Rydberg blockade on a 27-site patch of the triangular lattice, at detuning Δ = 0.5

27 atoms sit on a triangular grid of spacing 1 (dots are empty):
 .   .   1   2   3   .   .
   .   4   5   6   7   .
 8   9  10  11  12  13  14
  15  16  17  18  19  20
 .  21  22  23  24  25   .
  26   .   .   .   .  27
A radius of 1.9 blockades 104 pairs. No such pair may be doubly excited. In units of half the Rabi frequency, H = −Σ σˣᵢ − Δk on the allowed configurations, where k counts excited atoms and Δ = 0.5. Bound the lowest energy E₀.

Bounds, including those on Hψ/ψ, ⟨k⟩ and the cliques' levels, are rounded outwards (lower ones down, upper ones up). Widths come from the printed bounds.

Keeping the blockade only inside the cliques {1,2,5,6}, {3,12}, {4,8,9,16}, {7,13,14,19}, {10,11,17,18}, {15,21,22,26}, {20,24,25,27}, {23} enlarges the space, which can only lower the energy. Each clique is then a superatom whose drive grows as √size, with lowest level −(0.5 + √(0.25 + 4×4))/2 > −2.266, −(0.5 + √(0.25 + 4×2))/2 > −1.687 and −(0.5 + √(0.25 + 4×1))/2 > −1.281, so E₀ ≥ −6×2.266 − 1.687 − 1.281 = −16.564.

Off-diagonal elements are ≤ 0, so E₀ ≥ min Hψ/ψ for any ψ > 0 (Barta). The N(k) configurations with k excitations leave at most F(k) atoms free to be excited. Take ψ = 0.62ᵏ. Then Hψ/ψ (last column) is lowest for an excited set that leaves the most free:
k | N | such a set | its free atoms | F | −k/0.62 − 0.5k − 0.62F ≥
0 | 1 | {} | {1…27} | 27 | −16.74
1 | 27 | {26} | {1…14,16…20,23,24,25,27} | 23 | −16.38
2 | 247 | {8,26} | {1,2,3,5,6,7,10…14,17,18,19,20,23,24,25,27} | 19 | −16.01
3 | 971 | {8,26,27} | {1,2,3,5,6,7,10…14,17,18,19,23} | 15 | −15.64
4 | 1736 | {1,3,8,26} | {11,13,14,17,18,19,20,23,24,25,27} | 11 | −15.28
5 | 1430 | {1,3,8,14,26} | {11,17,18,23,24,25,27} | 7 | −14.91
6 | 534 | {1,3,8,14,26,27} | {11,17,18,23} | 4 | −15.16
7 | 86 | {2,8,10,12,14,21,23} | {25,27} | 2 | −16.04
8 | 4 | {2,8,10,12,14,21,23,25} | {} | 0 | −16.91
So this ψ gives E₀ ≥ −16.91. From above, ψ = 0.55ᵏ weights the rows by N×0.3025ᵏ ≈ 1, 8.17, 22.6, 26.9, 14.5, 3.62, 0.409, 0.0199, 0.000280. The unrounded weights give ⟨k⟩ ≥ 2.755, so E₀ ≤ −(0.5 + 2/0.55)⟨k⟩ ≤ −11.39.

Now let ψ be any function of k. Barta gives E₀ ≥ −15.38 if every ratio r(k) = ψ(k+1)/ψ(k) has F(k)r(k) ≤ 15.38 − 0.5k − k/r(k−1). Rounding each down:
  r(0) = 15.38/27 → 0.5696
  r(1) = (15.38 − 0.5 − 1/0.5696)/23 → 0.5706
  r(2) = (15.38 − 1 − 2/0.5706)/19 → 0.5723
  r(3) = (15.38 − 1.5 − 3/0.5723)/15 → 0.5758
  r(4) = (15.38 − 2 − 4/0.5758)/11 → 0.5848
  r(5) = (15.38 − 2.5 − 5/0.5848)/7 → 0.6185
  r(6) = (15.38 − 3 − 6/0.6185)/4 → 0.6697
  r(7) = (15.38 − 3.5 − 7/0.6697)/2 → 0.7137
and finally 15.38 − 4 − 8/0.7137 ≈ 0.17 ≥ 0. This is a tridiagonal eigenproblem with squared off-diagonals (k+1)F(k) = 27, 46, 57, 60, 55, 42, 28, 16. Rayleigh's upper bound replaces F(k) by its mean (k+1)N(k+1)/N(k), giving 27, 2²×247/27 ≈ 36.6, 3²×971/247 ≈ 35.4, 4²×1736/971 ≈ 28.6, 5²×1430/1736 ≈ 20.6, 6²×534/1430 ≈ 13.4, 7²×86/534 ≈ 7.89, 8²×4/86 ≈ 2.98.

Or each excited atom brings its own factor:
atoms | neighbours | factor | true occupation ≈
26, 27 | 26: {15,21,22} | 0.62 | 0.32
8, 14 | 8: {4,9,15,16} | 0.74 | 0.37
1, 3 | 1: {2,4,5,6,10} | 0.62 | 0.29
21, 25 | 21: {9,15,16,17,22,26} | 0.62 | 0.14
2 | 2: {1,3…7,11} | 0.72 | 0.10
15, 20 | 15: {8,9,10,16,21,22,26} | 0.45 | 0.03
23 | 23: {11,16,17,18,19,22,24} | 0.72 | 0.25
4, 7 | 4: {1,2,5,8,9,10,11,16} | 0.45 | 0.03
9, 13 | 9: {4,5,8,10,15,16,17,21} | 0.57 | 0.08
22, 24 | 22: {10,15,16,17,18,21,23,26} | 0.57 | 0.04
5, 6 | 5: {1,2,3,4,6,9,10,11,12,17} | 0.45 | 0.02
16, 19 | 16: {4,8,9,10,11,15,17,21,22,23} | 0.48 | 0.02
10, 12 | 10: {1,4,5,6,9,11,15,16,17,18,22} | 0.72 | 0.11
17, 18 | 17: {5,9,10,11,12,16,18,21,22,23,24} | 0.48 | 0.04
11 | 11: {2,4,5,6,7,10,12,16,17,18,19,23} | 0.57 | 0.08
Of the 5036 configurations, none is worse than the first of these three:
  none excited, all free: −6×0.62 − 4×0.72 − 6×0.45 − 2×0.74 − 5×0.57 − 4×0.48 ≥ −15.550
  {1,3,9,11,13,22,24} excited, none free: −3.5 − 2/0.62 − 5/0.57 ≥ −15.498
  {2,8,10,12,14,23,26,27} excited, none free: −4 − 4/0.72 − 2/0.74 − 2/0.62 ≥ −15.485
So E₀ ≥ −15.550, against −16.91 with one factor.

Barta's and Rayleigh's bounds, each optimized separately, with parameters counted after symmetry and widths relative to the 8.1774 that driving provably gains below −4:
  ψ(k), from the two tridiagonal eigenvalues (8 parameters): [−15.3789, −11.4856], 48%
  a factor per excited atom (15 parameters): [−15.5077, −12.0727], 42%
  × a function of k (22 parameters, 0.1 s): [−14.0831, −12.0916], 24%
  × a factor per free atom (36 parameters, 0.2 s): [−12.6946, −12.1625], 6.5%
  × pair factors at distance 2 in the blockade graph (110 parameters, 4 s): [−12.3648, −12.1737], 2.3%
  eigenvector (all 5036 configurations): [−12.1775, −12.1774]

Elsewhere ψ(k) gives [−5.60, −4.92] at Δ = −4, [−13.54, −10.21] at Δ = 0, [−22.56, −17.96] at Δ = 2 and [−160.80, −160.14] at Δ = 20. For large Δ the ends approach −8Δ − 16/Δ and −8Δ − 2.98/Δ.